Cutting planes from counting electrons and coupling spins: the valence electrons of SeH⁻ at 2.20 Å

SeH⁻, with its nuclei 2.20 Å apart along z. We keep 8 electrons in 8 localized RHF/def2-TZVP orbitals, and freeze the other 28. Filled in the mean field: 1 = s(Se), 2 = σ(Se–H), 3 = px(Se), 4 = py(Se). Empty: 5 = σ*(Se–H), 6 = outer dxy(Se), 7 = outer dxz(Se), 8 = outer dyz(Se). Outer orbitals lie beyond the valence shells.

H = Σ h_pq E_pq + ½ Σ (pq|rs)(E_pq E_rs − δ_qr E_ps), where E_pq = a_p†a_q + b_p†b_q, and a and b annihilate up and down electrons. Our bounds are for this finite model, defined by these rounded integrals, with h_pq = h_qp, (pq|rs) = (qp|rs) = (rs|pq) and all others zero. Repulsion integrals under 10 were replaced by their mean field. All energies are in millihartree.
h11 = −3051, h22 = −2205, h33 = −2442, h44 = −2442, h55 = −2234, h66 = −1919, h77 = −1935, h88 = −1935, h12 = −121, h15 = −79, h25 = −341, h37 = 61, h48 = 61
(11|11) = 482, (11|22) = 283, (11|33) = 412, (11|44) = 412, (11|55) = 356, (11|66) = 415, (11|77) = 410, (11|88) = 410, (22|22) = 430, (22|33) = 267, (22|44) = 267, (22|55) = 392, (22|66) = 265, (22|77) = 295, (22|88) = 295, (33|33) = 397, (33|44) = 352, (33|55) = 315, (33|66) = 383, (33|77) = 378, (33|88) = 346, (44|44) = 397, (44|55) = 315, (44|66) = 383, (44|77) = 346, (44|88) = 378, (55|55) = 406, (55|66) = 313, (55|77) = 338, (55|88) = 338, (66|66) = 405, (66|77) = 363, (66|88) = 363, (77|77) = 395, (77|88) = 359, (88|88) = 395
(12|12) = 25, (13|13) = 88, (14|14) = 88, (15|15) = 60, (16|16) = 39, (17|17) = 40, (18|18) = 40, (23|23) = 10, (24|24) = 10, (25|25) = 126, (27|27) = 29, (28|28) = 29, (34|34) = 22, (35|35) = 16, (36|36) = 64, (37|37) = 65, (45|45) = 16, (46|46) = 64, (48|48) = 65, (57|57) = 35, (58|58) = 35, (67|67) = 18, (68|68) = 18, (78|78) = 18
(11|15) = −14, (11|25) = 96, (11|37) = −46, (11|48) = −46, (22|12) = 29, (22|15) = 46, (22|25) = −74, (22|37) = 35, (22|48) = 35, (33|25) = 71, (33|37) = −23, (33|48) = −20, (44|25) = 71, (44|37) = −20, (44|48) = −23, (55|12) = 16, (55|15) = 25, (55|25) = −25, (66|25) = 71, (66|37) = −20, (66|48) = −20, (77|25) = 68, (77|37) = −23, (77|48) = −20, (88|25) = 68, (88|37) = −20, (88|48) = −23
(12|15) = 38, (12|37) = 33, (12|48) = 33, (13|17) = −25, (13|27) = 37, (13|46) = 65, (13|57) = 48, (14|18) = −25, (14|28) = 37, (14|36) = 65, (14|58) = 48, (15|25) = −10, (15|37) = 50, (15|48) = 50, (16|34) = 29, (16|78) = 21, (17|23) = 15, (17|35) = 20, (17|46) = −14, (17|57) = −12, (17|68) = 21, (18|24) = 15, (18|36) = −14, (18|45) = 20, (18|58) = −12, (18|67) = 21, (23|35) = 11, (24|45) = 11, (25|37) = −17, (25|48) = −17, (27|46) = 28, (27|57) = 27, (28|36) = 28, (28|58) = 27, (34|78) = 16, (35|68) = 12, (36|58) = 34, (37|48) = 47, (45|67) = 12, (46|57) = 34

How far can a lower bound on the energy E of the lowest singlet be raised by linear inequalities that can be derived by hand, with no new matrix conditions? The variational 2-RDM (two-electron reduced density matrix) lower bound, or bootstrap, is a semidefinite program. Its unknowns are the one- and two-body moments (expectation values), and it minimizes ⟨H⟩ under conditions that the true state meets. The moments that it finds, the minimizer, need not be those of any state. They can be taken real, and averaged over spin rotations and the changes of orbitals' signs that leave H unchanged. We start with the sum rules ⟨N⟩ = 8, ⟨E_pq N⟩ = 8⟨E_pq⟩ and ⟨S²⟩ = 0, and with ⟨O†O⟩ ≥ 0 for every O that removes two electrons (the P condition), adds two (Q) or moves one (G). At each step we try several further conditions, and keep the cheapest that gains at least nine tenths as much as the best.

For orbital 1, say, n1 = E11, m1 = 2 − n1, S1 is its spin, and z1, s1 and d1 project on zero, single and double occupation. A configuration lists the number of electrons in each orbital. The upper bound comes from a truncated configuration-interaction (CI) trial state, here multireference CISD (up to two electrons moved from 22220000 or 20222000), at −11161.347. Its main configurations, with their weights rounded down, are 22220000 91.0%, 20222000 5.6%, 12121010 0.37%, 12211001 0.37%, 22110011 0.32%, 11222000 0.27%. We build several such states with the help of full CI, which is affordable here, and pick one with a small error. Full CI also guides the search, by showing how much is left to gain. Numbers are computed in floating point unless they are called proved. Proved bounds are rounded outwards. Unproved energies and gains can be off by 1 in their last digit, as we round them so that they add up. Working uses the printed numbers, an expectation value given without working uses the unrounded moments, and a 0 may be a small number rounded.

Step 1. P, Q and G give −11183.921, which leaves a gap of 22.574. We show a few of the moments, rounded, in units of 10⁻³. We mostly pick ones that differ a lot from the trial state's, or that a test below depends on.
moment | meaning | trial state | minimizer
d6 | outer dxy(Se) doubly occupied | 4 | 10
m3 | holes in px(Se) | 20 | 38
n5 | electrons in σ*(Se–H) | 137 | 168
m2n5 | holes in σ(Se–H) times electrons in σ*(Se–H) | 238 | 274
m2n7 | holes in σ(Se–H) times electrons in outer dxz(Se) | 4 | 31
S3·S6 | spin correlation of px(Se) and outer dxy(Se) | −1 | −4
E51E73 | electrons from s(Se) to σ*(Se–H) and from px(Se) to outer dxz(Se) | −99 | −142
Against the trial state, the minimizer changes the terms of H that move no electrons by +27.34. Among the others, it saves most on moving two electrons from s(Se) and px(Se) to σ*(Se–H) and outer dxz(Se) (−6.01), then two electrons from s(Se) and py(Se) to σ*(Se–H) and outer dyz(Se) (−6.01), then two electrons from σ(Se–H) and px(Se) to outer dxy(Se) and outer dyz(Se) (−4.60).
With K = n5 + n6 + n7 + n8 electrons excited, ⟨K(K − 1)⟩/⟨K⟩ would be 1 for double excitations alone. It is 1.04 in the trial state and 2.06 in the minimizer, whose excitations come in larger bunches.

To find the numbered tests, we scan thousands of simple inequalities at the minimizer, and pick a few that it breaks, favouring short ones with a large estimated gain. For contrast, we sometimes add one that it meets.

(1) The spin of outer dxy(Se) can't pair fully with px(Se) and py(Se) at once. They have spin j ≤ 1, and its product with a spin ½ is at least −(j + 1)/2. So S6·(S3 + S4) ≥ −s6.
⟨s6 + S3·S6 + S4·S6⟩ = 3 + (−4) + (−4) = −5, which is impossible. The trial state gives 1. Mixing in 5/6 ≈ 83% of the trial state would repair it, so alone it can close at most that much of the gap.

(2) An odd number of electrons in σ(Se–H), σ*(Se–H) and outer dxz(Se) leaves a net spin. With Y = m2 − n5 − n7 + 1 and T = S2 + S5 + S7, Y + 2Tz is odd, so its square is at least 1, and averaging over rotations gives 3Y² + 4T² ≥ 3.
⟨Y²⟩ = ⟨1 + 3 m2 − n5 − n7 + 2 z2 + 2 d5 + 2 d7 − 2 m2n5 − 2 m2n7 + 2 n5n7⟩ = 1000 + 3(138) − 168 − 25 + 2(65) + 2(72) + 2(10) − 2(274) − 2(31) + 2(19) = 943
⟨T²⟩ = ⟨¾ s2 + ¾ s5 + ¾ s7 + 2 S2·S5 + 2 S2·S7 + 2 S5·S7⟩ = ¾(8) + ¾(24) + ¾(6) + 2(−1) + 2(−1) + 2(−5) = 14.5
⟨3Y² + 4T² − 3⟩ = 3(943) + 4(14.5) − 3000 = −113, which is impossible. The trial state gives 29.7. So alone it can close at most 113/142.7 ≈ 79% of the gap.

(3) W = S3·S6 − 3 S1·S6 vanishes unless outer dxy(Se) has an unpaired electron. If only orbital 3 has one too, W ≥ −¾, and if only 1 has, W ≥ −¾. If both have, W is −½ in the quartet and ½ ± ½√13 in the doublets. So, rounding down, W ≥ −(11/8) s6.
⟨(11/8) s6 + S3·S6 − 3 S1·S6⟩ = (11/8)(3) + (−4) − 3(3) ≈ −8.9, which is impossible. The trial state gives 3.9. So alone it can close at most 8.9/12.8 ≈ 70% of the gap.

A condition's cost is its number of Lagrange multipliers: one for an equation or inequality, and r(r + 1)/2 for each spin block with r rows, which makes 6304 for P, Q and G. Its gain is the rise in the bound when we add it and solve again.
condition | cost | gain
(1) alone | 1 | 0.559
(2) alone | 1 | 0.484
(3) alone | 1 | 0.487
(2) for every choice of orbitals | 56 | 1.576
(1) for every choice of orbitals | 168 | 1.071
(3) for every choice of orbitals | 336 | 0.811
We keep (2) for every choice of orbitals, and the gap falls to 20.998.

Step 2.
moment | meaning | trial state | minimizer
d6 | outer dxy(Se) doubly occupied | 4 | 9
n5 | electrons in σ*(Se–H) | 137 | 163
n5n6 | electrons in σ*(Se–H) times electrons in outer dxy(Se) | 1 | 31
S3·S4 | spin correlation of px(Se) and py(Se) | 0 | 7
E71E53 | electrons from s(Se) to outer dxz(Se) and from px(Se) to σ*(Se–H) | −5 | −50
⟨K(K − 1)⟩/⟨K⟩ is 2.07, against 1.04 in the trial state.

(4) An odd number of electrons in py(Se) leaves a net spin. With Y = m4 − 1 and T = S4 + 2 S6, Y + 2Tz is odd, so 3Y² + 4T² ≥ 3.
⟨Y²⟩ = ⟨1 − m4 + 2 z4⟩ = 1000 − 34 + 2(11) = 988
⟨T²⟩ = ⟨¾ s4 + 3 s6 + 4 S4·S6⟩ = ¾(12) + 3(3) + 4(−4) = 2
⟨3Y² + 4T² − 3⟩ = 3(988) + 4(2) − 3000 = −28, which is impossible. The trial state gives 23. So alone it can close at most 28/51 ≈ 55% of the gap.

(5) W = 2 S4·S6 + S3·S6 vanishes unless outer dxy(Se) has an unpaired electron. If only orbital 4 has one too, W ≥ −3/2, and if only 3 has, W ≥ −¾. If both have, W is ¾ in the quartet and −¾ ± ½√3 in the doublets. So, rounding down, W ≥ −(13/8) s6.
⟨(13/8) s6 + 2 S4·S6 + S3·S6⟩ = (13/8)(3) + 2(−4) + (−4) ≈ −7.1, which is impossible. The trial state gives 1.9. So alone it can close at most 7.1/9 ≈ 79% of the gap.

(6) The spin of py(Se) can couple to px(Se) only while that holds one electron, and S3·S4 is −¾ in a singlet and ¼ in a triplet. So S3·S4 ≤ ¼ s3.
⟨¼ s3 − S3·S4⟩ = ¼(12) − 7 = −4, which is impossible. The trial state gives 2.7. So alone it can close at most 4/6.7 ≈ 60% of the gap.

condition | cost | gain
(4) alone | 1 | 0.109
(5) alone | 1 | 0.413
(6) alone | 1 | 0.158
(4) for every choice of orbitals | 56 | 0.265
(6) for every choice of orbitals | 56 | 0.664
(1) for every choice of orbitals | 168 | 0.665
(5) for every choice of orbitals | 336 | 0.576
(3) for every choice of orbitals | 336 | 0.684
We keep (6) for every choice of orbitals, and the gap falls to 20.334.

Step 3. The unit is now 10⁻⁴.
moment | meaning | trial state | minimizer
d6 | outer dxy(Se) doubly occupied | 43 | 86
m3m4 | holes in px(Se) times holes in py(Se) | 35 | 323
n5n6 | electrons in σ*(Se–H) times electrons in outer dxy(Se) | 13 | 296
S3·S6 | spin correlation of px(Se) and outer dxy(Se) | −14 | −38
E71E53 | electrons from s(Se) to outer dxz(Se) and from px(Se) to σ*(Se–H) | −49 | −493
⟨K(K − 1)⟩/⟨K⟩ is 2.03, against 1.04 in the trial state.

(7) The spin of outer dxy(Se) can't pair fully with σ(Se–H), px(Se) and py(Se) at once. They have spin j ≤ 3/2. So S6·(S2 + S3 + S4) ≥ −(5/4) s6.
⟨(5/4) s6 + S2·S6 + S3·S6 + S4·S6⟩ = (5/4)(41) + 5 + (−38) + (−38) = −19.75, which is impossible. The trial state gives 18.7. So alone it can close at most 19.75/38.45 ≈ 51% of the gap.

(8) Let T = S3 + S6 + S7, the spin of px(Se), outer dxy(Se) and outer dxz(Se), and X = s3 − s6 − s7. If just 3 is singly occupied, X = 1 and a spin is left over, so T² ≥ ¾. Otherwise X ≤ 0. So T² ≥ ¾X.
⟨T² − ¾X⟩ = ⟨(3/2) s6 + (3/2) s7 + 2 S3·S6 + 2 S3·S7 + 2 S6·S7⟩ = (3/2)(41) + (3/2)(93) + 2(−38) + 2(−50) + 2(10) = 45, so it holds. The trial state gives 82.

(9) W = 3 S3·S6 + 2 S4·S6 vanishes unless outer dxy(Se) has an unpaired electron. If only orbital 3 has one too, W ≥ −9/4, and if only 4 has, W ≥ −3/2. If both have, W is 5/4 in the quartet and −5/4 ± ½√7 in the doublets. So, rounding down, W ≥ −(21/8) s6.
⟨(21/8) s6 + 3 S3·S6 + 2 S4·S6⟩ = (21/8)(41) + 3(−38) + 2(−38) ≈ −82, which is impossible. The trial state gives 29. So alone it can close at most 82/111 ≈ 74% of the gap.

condition | cost | gain
(7) alone | 1 | 0.163
(9) alone | 1 | 0.242
(8) for every choice of orbitals | 168 | 0.000
(1) for every choice of orbitals | 168 | 0.298
(9) for every choice of orbitals | 336 | 0.273
(3) for every choice of orbitals | 336 | 0.121
We keep (1) for every choice of orbitals, and the gap falls to 20.036.

One more scan finds no promising inequality that differs much from the earlier tests, so we stop.

Erdahl's T1 condition is ⟨O†O + OO†⟩ ≥ 0 for any sum O of products of three annihilators. The three-body terms cancel. T2 is like T1, but for products of a creator followed by two annihilators. T2′ extends T2 by letting each of its two squares add its own single annihilators, on any of the same orbitals, to O.
These three additions cost 280, and close 11% of the gap. Leaving out each addition in turn would lose 1.401, 0.297 and 0.298. For comparison, P, Q and G would leave 8.815 with all of T1 at a cost of 15792, or 1.616 with all of T2′ at a cost of 164856. On top of all of T2′, our inequalities would add next to nothing.

For the conditions that we kept, the Lagrange multipliers write H as a constant plus terms with nonnegative expectation values (a sum-of-squares certificate, too long to print). Rounding them and the trial state, checking in exact arithmetic and rounding the result outwards proves −11181.384 ≤ E ≤ −11161.347.
Evaluating the certificate in the trial state shows where the remaining gap is, rounded so as to add up: 2.720 in P, 3.055 in Q, 11.986 in G, 1.550 in (2) for every choice of orbitals, 0.590 in (6) for every choice of orbitals and 0.135 in (1) for every choice of orbitals. Full CI gives −11162.590, so 1.243 of the gap is the trial state's own error.